Bounds on the spin states of a dimer of σ-, π- and δ-bonded ions with 13 electrons

The cluster has eight orbitals and 13 electrons, with model parameters in eV:
- ions A and B: orbitals σ, π, π′ and δ at ε = 0, with σ raised by 1; U = 5, J = 0.8
Each atom has Σ εᵢnᵢ + U Σ nᵢ↑nᵢ↓, plus Kanamori's (U − 5J/2)nᵢnⱼ − 2J Sᵢ·Sⱼ + J(c†ᵢ↑c†ᵢ↓cⱼ↓cⱼ↑ + h.c.) for each pair of its orbitals. The hopping −t Σσ (c†ᵢσ cⱼσ + h.c.) has t = 0.4 for A(σ)–B(σ); t = 0.2 for A(π)–B(π) and A(π′)–B(π′); t = 0.05 for A(δ)–B(δ).

E(S) is this finite model's lowest energy with total spin S, measured from 119.6 eV, the rounded minimum without hopping. Which spin is lowest, and how much of the Hilbert space does a proof need?

Bounds are rounded outwards (lower ones down, upper ones up, after a tiny safety margin that can shift even round values). Unless stated otherwise, differences and percentages come from the printed numbers.

Write n(s) for an atom with n electrons and spin s. The atomic multiplets used below are
- A and B: 5(1/2) at 33.6, 35.2 and 37.2; 6(1) at 49.6 and 50.6; 6(0) at 50.528, 51.2, 52.2 and 55.072; 7(1/2) at 70 and 71; 8(0) at 94

Sort the states of spin S into classes by the multiplet on each atom, merging classes that differ by a symmetry of the bond pattern. If a state's parts have lengths xₖ, then ⟨H⟩ ≥ Σ fₖxₖ² − 2Σ τₖₗxₖxₗ, where fₖ is class k's atomic energy and τₖₗ, for l < k, is the norm of the hopping between two classes. So this comparison matrix's lowest eigenvalue bounds E(S) from below. H also conserves the parity of the electron count in each of {A(σ), B(σ)}, {A(π), B(π)}, {A(π′), B(π′)} and {A(δ), B(δ)}, so each parity sector can have its own matrix, and E(S) is at least the least of their bounds. Numerically a lowest state lies in (even, odd, even, even) for S = 1/2 and (even, even, odd, even) for S = 3/2. There the matrix has nine classes for S = 1/2 and two classes for S = 3/2. Hopping within a class lowers f by the amount shown.

class | A B | f | τ to earlier rows, S = 1/2 | τ to earlier rows, S = 3/2 | x² at the bound, S = 1/2 | true weight
1 | 7(1/2) 6(1) | 0 | 0.100 within | 0.200 within | 0.924 | 0.929
2 | 7(1/2) 6(0) | 1.6 | 0.173 to 1, 0.100 within | no such state | 0.020 | 0.016
3 | 7(1/2) 6(0) | 1.928 | 0.464 to 1, 0.268 to 2, 0.00692 within | no such state | 0.051 | 0.050
4 | 7(1/2) 6(1) | 2 | 0.0470 to 3, 0.100 within | 0.200 within | 0.0001 | 0.00002
5 | 7(1/2) 6(0) | 3.6 | 0.0407 to 3, 0.266 to 4, 0.200 within | no such state | 0.00003 | <10⁻⁵
6 | 7(1/2) 6(0) | 6.472 | 0.158 to 1, 0.0911 to 2, 0.0203 to 3, 0.138 to 4, 0.120 to 5, 0.0597 within | no such state | 0.0007 | 0.0006
7 | 8(0) 5(1/2) | 8 | 0.462 to 1, 0.267 to 2, 0.196 to 3, 0.0595 to 4, 0.0516 to 5, 0.00922 to 6 | no such state | 0.004 | 0.004
8 | 8(0) 5(1/2) | 9.6 | 0.179 to 4, 0.225 to 5 | no such state | <10⁻⁵ | <10⁻⁵
9 | 8(0) 5(1/2) | 11.6 | 0.163 to 1, 0.0943 to 2, 0.0135 to 3, 0.168 to 4, 0.146 to 5, 0.167 to 6 | no such state | 0.0002 | 0.0002

With their entries unrounded, the matrices' lowest eigenvalues are at least −0.2721 and −0.2001. Next, keep all states below a cut in f. Alone they give an upper bound. Keeping their coupling to the rest, whose own block is replaced by floors from its comparison matrix, gives a lower bound. For S = 1/2 the cuts keep 8, 90, 122 and 160 of 168 states. The last row is a verified diagonalization, and the others took 0.2 s in all.

method | E(1/2) | E(3/2)
classes by charge alone | ≥ −0.276 | ≥ −0.238
classes by multiplet | ≥ −0.273 | ≥ −0.201
classes by multiplet and parity | ≥ −0.273 | ≥ −0.201
cut at 1 eV | [−0.273, −0.099] | [−0.201, −0.199]
cut at 3 eV | [−0.268, −0.227] | [−0.201, −0.199]
cut at 6 eV | [−0.268, −0.227] | [−0.201, −0.199]
cut at 10 eV | [−0.268, −0.264] | [−0.201, −0.199]
all states | [−0.2675, −0.2674] | [−0.2001, −0.1999]

For S = 1/2 the multiplet bound in the sector shown misses the last row's upper end by 0.0047 eV, or 1.8% of |E(1/2)|, which measures the gain from hopping. Making the true state's couplings between classes all negative accounts for 5% of the unrounded slack; that part is interference around loops of classes. The ground state is a doublet, and the quartet is 67.3 to 67.6 meV higher. Given its upper bound, the rows down to classes by charge alone already exclude the other spin shown.

With every hopping scaled, the bound by multiplet and parity and a numerical eigenvector give these brackets.

factor | E(1/2) | E(3/2) | width/|E(1/2)|
0.25 | [−0.03545, −0.03539] | [−0.05001, −0.04999] | 0.17%
0.5 | [−0.09255, −0.09201] | [−0.10001, −0.09999] | 0.59%
1.5 | [−0.530, −0.515] | [−0.30001, −0.29999] | 2.9%
2 | [−0.849, −0.817] | [−0.40001, −0.39999] | 3.9%